Is the CCSD density matrix that of any state? HMgPH₂ with P–H at 1.7 Å, (6e, 7o)

The model geometry is Cs, with these bond lengths in Å: Mg–P 2.47; Mg–H1 1.72; P–H2, P–H3 1.41. Angles: P–Mg–H1 180°, H2–P–Mg 93°, H2–P–H3 94°. From there P–H2 and P–H3 are set to 1.7 Å, the pieces moving rigidly. H is the Coulomb Hamiltonian of 6 electrons in the 7 natural orbitals of a ¹A′ CASSCF/def2-SVP solution, with 12 inner orbitals (10 a′, 2 a″) kept full. This finite model is defined by its integrals in double precision, and its lower bounds say nothing about the continuum.

Orbitals (Cs labels; main atomic weights; outer means beyond the valence shells):
1 (a′): on P; P 3p 60%, P 3s 24%
2 (a′): σ(P–H); P 3p 60%, H2/H3 1s 38%
3 (a″): σ(P–H); H2/H3 1s 53%, P 3p 46%
4 (a″): σ*(P–H); P 3p 53%, H2/H3 1s 46%
5 (a′): σ*(P–H); H2/H3 1s 50%, P 3p 40%
6 (a′): partly outer
7 (a″): outer P d

The determinant Φ with occupations |2220000⟩ lies at −541.8562 hartree. E is H's lowest singlet eigenvalue, in millihartree (mEh) from there, and −E will be called the correlation energy. Which positivity conditions do the CCSD moments break, and does that take the CCSD energy below E?

Energy bounds are rounded outwards (lower ones down, upper ones up), and the Hartree–Fock, MP2, CCSD and CCSD(T) energies towards E. The bounds' gaps, and the percentages that follow, come from the printed numbers.

⟨H⟩ is linear in the one- and two-electron density matrices (the moments), so its minimum under conditions that every state obeys is a lower bound, here certified in interval arithmetic. The minimizing moments are called the optimum. With annihilators a, occupations n = a†a and their total N, ⟨B†B⟩ ≥ 0 for any linear combination B of monomials aa (D), a†a† (Q) or a†a (G). For aaa (T1) or a†aa (T2), the three-electron terms cancel in ⟨B†B + BB†⟩ ≥ 0. The moments are spin-invariant, and obey the sum rules ⟨X(N − 6)⟩ = ⟨XS_z⟩ = 0 for X = 1 or a†a.

Full CI (254 ¹A′ functions) gives a state Ψ with the leading weights |2220000⟩ 0.934, |2111100⟩ 0.019, |2202000⟩ 0.0086, |2020200⟩ 0.0056, |2200200⟩ 0.0046, |2022000⟩ 0.0046. Ψ proves E ≤ −67.598 and is numerically exact, so a lower bound's gap to that is its own slack. MP2, CCSD (iterated from the CISD amplitudes) and CCSD(T) are floating-point values for the same H, on the restricted Hartree–Fock solution that Φ relaxes to. Its HOMO–LUMO gap is 0.60 hartree. In mEh from Φ, it lies at −0.212, MP2 at −46.164, CCSD at −67.108 and CCSD(T) at −67.435.

The CCSD moments are symmetrized matrix elements between its left (Λ) and right states. They obey the sum rules and give its energy, but since the two states differ, squares need not be positive. Like the optima, they are uncertified. In this selection, n with no arrow counts both spins, and S is an orbital's spin.
rounded mean of | Ψ | CCSD | DQG+T1+T2 | DQG
n₁ | 1.972 | 1.972 | 1.971 | 1.963
n₂ | 1.949 | 1.950 | 1.949 | 1.945
n₃ | 1.944 | 1.945 | 1.944 | 1.941
n₄ | 0.056 | 0.055 | 0.056 | 0.060
n₅ | 0.051 | 0.051 | 0.052 | 0.055
n₆ | 0.017 | 0.017 | 0.017 | 0.020
n₇ | 0.011 | 0.011 | 0.011 | 0.016
a†₄↑a†₄↓a₃↓a₃↑ | −0.093 | −0.092 | −0.093 | −0.110
a†₅↑a†₅↓a₂↓a₂↑ | −0.075 | −0.075 | −0.076 | −0.088
a†₅↑a†₅↓a₃↓a₃↑ | −0.068 | −0.067 | −0.068 | −0.067
S₄·S₅ | −0.016 | −0.016 | −0.016 | −0.010
S₂·S₃ | −0.015 | −0.016 | −0.015 | −0.012

An eigenvalue is the least value of a condition's mean square over B with coefficients of norm 1. For the CCSD moments:
condition | eigenvalue | its operator B
D | −0.00005 | 0.81 a₆↓a₆↑ + 0.50 a₇↓a₇↑ − 0.21 a₅↓a₅↑ − 0.17 a₄↓a₄↑ + …
Q | −0.00003 | 0.61 a†₂↑a†₂↓ − 0.51 a†₁↑a†₂↓ + 0.51 a†₁↓a†₂↑ + 0.25 a†₁↑a†₁↓ − 0.20 a†₃↑a†₃↓ + …
G | −0.00005 | 0.58 a†₂↑a₄↓ + 0.49 a†₃↑a₅↓ − 0.44 a†₁↑a₄↓ − 0.37 a†₃↑a₆↓ + 0.26 a†₁↑a₇↓ + …
T1 | above −10⁻⁵ | –
T2 | −0.00007 | 0.31 n₅↓a₃↑ + 0.30 n₅↑a₃↑ − 0.27 a†₅↓a₇↑a₁↓ − 0.25 a†₅↑a₇↑a₁↑ − 0.22 a†₅↑a₇↑a₂↑ + …

CCSD violates D, for example on orbitals 1 [on P], 2 [σ(P–H)], 5 [σ*(P–H)] and 6 [partly outer]. Take B₁ = a₂↑a₁↑ and B₂ = a₆↑a₅↑.
rounded mean of | Ψ | CCSD
B₁†B₁ = n₁↑n₂↑ | 0.961354 | 0.961666
B₂†B₂ = n₅↑n₆↑ | 0.000673 | 0.000448
B₁†B₂ = a†₁↑a†₂↑a₆↑a₅↑ | −0.021013 | −0.020946
In the last column the cross term's size exceeds the Cauchy–Schwarz limit √(0.961666×0.000448) = 0.020756. For B = B₁ + 43B₂, ⟨B†B⟩ = 0.961666 + 1849×0.000448 − 86×0.020946 = −0.011338, against 0.398613 in Ψ.

CCSD violates Q, for example on orbitals 1 [on P], 2 [σ(P–H)], 4, 5 [σ*(P–H)], 6 [partly outer] and 7 [outer P d]. Take B₁ = a†₄↑a†₇↑, B₂ = a†₅↑a†₆↑ and B₃ = a†₁↑a†₂↑.
rounded mean of | Ψ | CCSD
B₁†B₁ = (1−n₄↑)(1−n₇↑) = 1 − n₄↑ − n₇↑ + n₄↑n₇↑ | 0.966895 | 0.967571
B₂†B₂ = (1−n₅↑)(1−n₆↑) = 1 − n₅↑ − n₆↑ + n₅↑n₆↑ | 0.966429 | 0.966749
B₃†B₃ = (1−n₁↑)(1−n₂↑) = 1 − n₁↑ − n₂↑ + n₁↑n₂↑ | 0.001020 | 0.000663
B₁†B₂ = a₇↑a₄↑a†₅↑a†₆↑ = a†₅↑a†₆↑a₇↑a₄↑ | −0.000307 | −0.000310
B₁†B₃ = a₇↑a₄↑a†₁↑a†₂↑ = a†₁↑a†₂↑a₇↑a₄↑ | 0.014400 | 0.014401
B₂†B₃ = a₆↑a₅↑a†₁↑a†₂↑ = a†₁↑a†₂↑a₆↑a₅↑ | −0.021013 | −0.020946
For B = 2B₁ − 3B₂ − 131B₃, the last column gives ⟨B†B⟩ = 4×0.967571 + 9×0.966749 + 17161×0.000663 + 12×0.000310 − 524×0.014401 − 786×0.020946 = −0.057192, against 6.011527 in Ψ.

The lower bounds L are:
conditions | L | gap over −E | seconds
DQ | −213.589 | 216% | 0.1
DQG | −75.032 | 11% | 0.3
DQG+T1 | −69.659 | 3.0% | 0.6
DQG+T1+T2 | −67.731 | 0.20% | 3.4
Each comes with an identity ⟨H⟩ − L = a sum of squares, which holds for any moments that obey the sum rules. Split by condition, the certificates found give, in mEh:
certificate | moments | D | Q | G | T1 | T2 | rounding | ⟨H⟩ − L
DQ | Ψ | 93.213 | 52.777 | – | – | – | 0.001 | 145.991
DQ | CCSD | 93.431 | 53.049 | – | – | – | 0.001 | 146.481
DQG | Ψ | 1.589 | 0.554 | 5.290 | – | – | 0.001 | 7.434
DQG | CCSD | 1.564 | 0.586 | 5.774 | – | – | 0.000 | 7.924
DQG+T1 | Ψ | 0.286 | 0.048 | 0.651 | 1.075 | – | 0.001 | 2.061
DQG+T1 | CCSD | 0.285 | 0.082 | 1.086 | 1.098 | – | 0.000 | 2.551
DQG+T1+T2 | Ψ | 0.003 | 0.005 | 0.041 | 0.000 | 0.083 | 0.001 | 0.133
DQG+T1+T2 | CCSD | 0.008 | 0.013 | 0.119 | 0.000 | 0.483 | 0.000 | 0.623

CCSD is at least 0.490 mEh above E (about 0.72% of −E), although no state has its moments. CCSD(T) is at least 0.163 mEh above E (about 0.24% of −E). MP2 is at least 21.434 mEh above E (about 32% of −E).